Replacing the long-range repulsion in a C₁₀H₁₀ hydrocarbon with one square by a short-range lower bound

The molecule is C₁₀H₁₀, with the SMILES C=CC=C1C=CC1=CC=C. Its 10 carbons, numbered in that order, have one π orbital each, and the 10 bonds are 1–2–…–10 and 4–7. The Hamiltonian is H = −t Σ hᵢⱼ + U Σ nᵢ↑nᵢ↓ + Σ Vᵢⱼ(nᵢ − 1)(nⱼ − 1), where hᵢⱼ = Σσ (c†ᵢσ cⱼσ + h.c.) hops along a bond. Here t = 2.4 eV and U = 8 eV. The geometry is idealized as flat, with bonds of 1.4 Å, regular rings, radial bonds from the rings and 120° angles in the chains; 1–2–3–4, 2–3–4–7, 4–7–8–9 and 7–8–9–10 are trans. The last sum has each pair of atoms once. At r Å apart, Vᵢⱼ is the screened form U/(2√(1 + 0.6117r²)) rounded to 0.01 eV, which at the shortest distances gives 2.70 eV at 1.40 Å, 2.17 eV at 1.98 Å and 1.87 eV at 2.42 Å.

E₀ is the lowest energy of this finite Pariser–Parr–Pople model with 10 π electrons. How much of the repulsion can a short-range model keep, while staying below it as an operator?

Bounds are rounded outwards (lower ones down, upper ones up), and the uniform repulsion W is rounded down. Errors come from the printed numbers.

Up to one-body terms the repulsion is ½Σᵢⱼ Vᵢⱼnᵢnⱼ, with Vᵢᵢ = U. Its rows for inequivalent atoms are:
atom 1: 8.00, 2.70, 1.87, 1.31, 1.09, 0.89, 0.99, 0.87, 0.70, 0.63
atom 2: 2.70, 8.00, 2.70, 1.87, 1.53, 1.15, 1.28, 1.04, 0.82, 0.70
atom 3: 1.87, 2.70, 8.00, 2.70, 1.77, 1.42, 1.77, 1.42, 1.04, 0.87
atom 4: 1.31, 1.87, 2.70, 8.00, 2.70, 2.17, 2.70, 1.77, 1.28, 0.99
atom 5: 1.09, 1.53, 1.77, 2.70, 8.00, 2.70, 2.17, 1.42, 1.15, 0.89

Put xᵢ = nᵢ − 1, so that Σxᵢ = 0; all eigenvalues below are on such neutral vectors. If V − W is positive semidefinite on them, dropping ½x·(V − W)x can only lower the energy. This is Onsager's argument, and it leaves the repulsion W and a one-body potential. The simpler model's ground state, tried in the full H, also gives an upper bound. A uniform on-site W can be as large as V's least eigenvalue, 4.600 eV, whose charge pattern is (0.03, −0.14, 0.30, −0.53, 0.32, −0.32, 0.53, −0.30, 0.14, −0.03). With W = 4.6 eV, the dropped term's mean in H's numerical ground state is spread over V's eigenvectors as follows.

eigenvalue v | ⟨x²⟩ along it | ½(v − 4.6)⟨x²⟩
4.600 | 0.5474 | 0.000
4.895 | 0.5056 | 0.075
5.008 | 0.4605 | 0.094
5.319 | 0.4361 | 0.157
5.324 | 0.4426 | 0.160
6.285 | 0.2286 | 0.193
6.487 | 0.2175 | 0.205
8.902 | 0.1130 | 0.243
10.518 | 0.0485 | 0.144

A small semidefinite program then chooses, for each of three ranges, a W that is positive semidefinite on neutral vectors and makes that mean nearly least, and V − W ⪰ 0 is checked exactly after rounding. The table has one entry of each symmetry class where some W isn't 0.

atom or pair | V | W on-site | W up to one bond | W up to two bonds
1 | 8.00 | 6.08 | 6.08 | 6.94
2 | 8.00 | 3.97 | 5.47 | 6.17
3 | 8.00 | 5.18 | 5.51 | 6.04
4 | 8.00 | 4.19 | 5.10 | 5.99
5 | 8.00 | 4.88 | 5.76 | 6.44
1–2 | 2.70 | 0 | 0.62 | 1.38
2–3 | 2.70 | 0 | 0.35 | 0.93
3–4 | 2.70 | 0 | 0.41 | 0.76
4–5 | 2.70 | 0 | 0.29 | 0.95
4–7 | 2.70 | 0 | 0.17 | 0.94
5–6 | 2.70 | 0 | 0.63 | 1.33
1–3 | 1.87 | 0 | 0 | 0.55
2–4 | 1.87 | 0 | 0 | 0.11
3–5 | 1.77 | 0 | 0 | 0.08
3–7 | 1.77 | 0 | 0 | 0.18
4–6 | 2.17 | 0 | 0 | 0.59

Each interacting model's energy is certified by Barta's inequality in Lieb's cone of spin-reflection-positive states, in about 0.1 s. The best determinant found, which breaks spin symmetry with |n↑ − n↓| up to 0.64, gives −16.439 eV, which is 2.022 eV above the last row's upper bound. Errors are measured from that bound, as shares of this correlation energy.

W | largest eigenvalue of V − W | dropped term's mean in H's state | Σ⟨nᵢ↑nᵢ↓⟩ in the simpler model | E₀ ≥ | E₀ ≤ | lower bound's error
none (Hartree) | 10.52 | 8.169 | 2.50 | −29.401 | −15.533 | 541%
uniform on-site | 5.92 | 1.271 | 1.67 | −19.842 | −18.334 | 68%
on-site | 5.71 | 0.969 | 1.61 | −19.510 | −18.370 | 52%
up to one bond | 4.14 | 0.458 | 1.56 | −18.943 | −18.435 | 24%
up to two bonds | 2.30 | 0.191 | 1.52 | −18.657 | −18.456 | 9.7%
all of V | 0.00 | 0.000 | 1.50 | −18.462 | −18.461 | –

Cutting V off in the fluctuations x, while keeping the one-body potential, isn't safe. Taking U alone or U and the bonds' Vᵢⱼ as W leaves least eigenvalues of −3.40 and −3.48 eV in V − W, and gives energies of about −15.109 and −18.307 eV, both above E₀.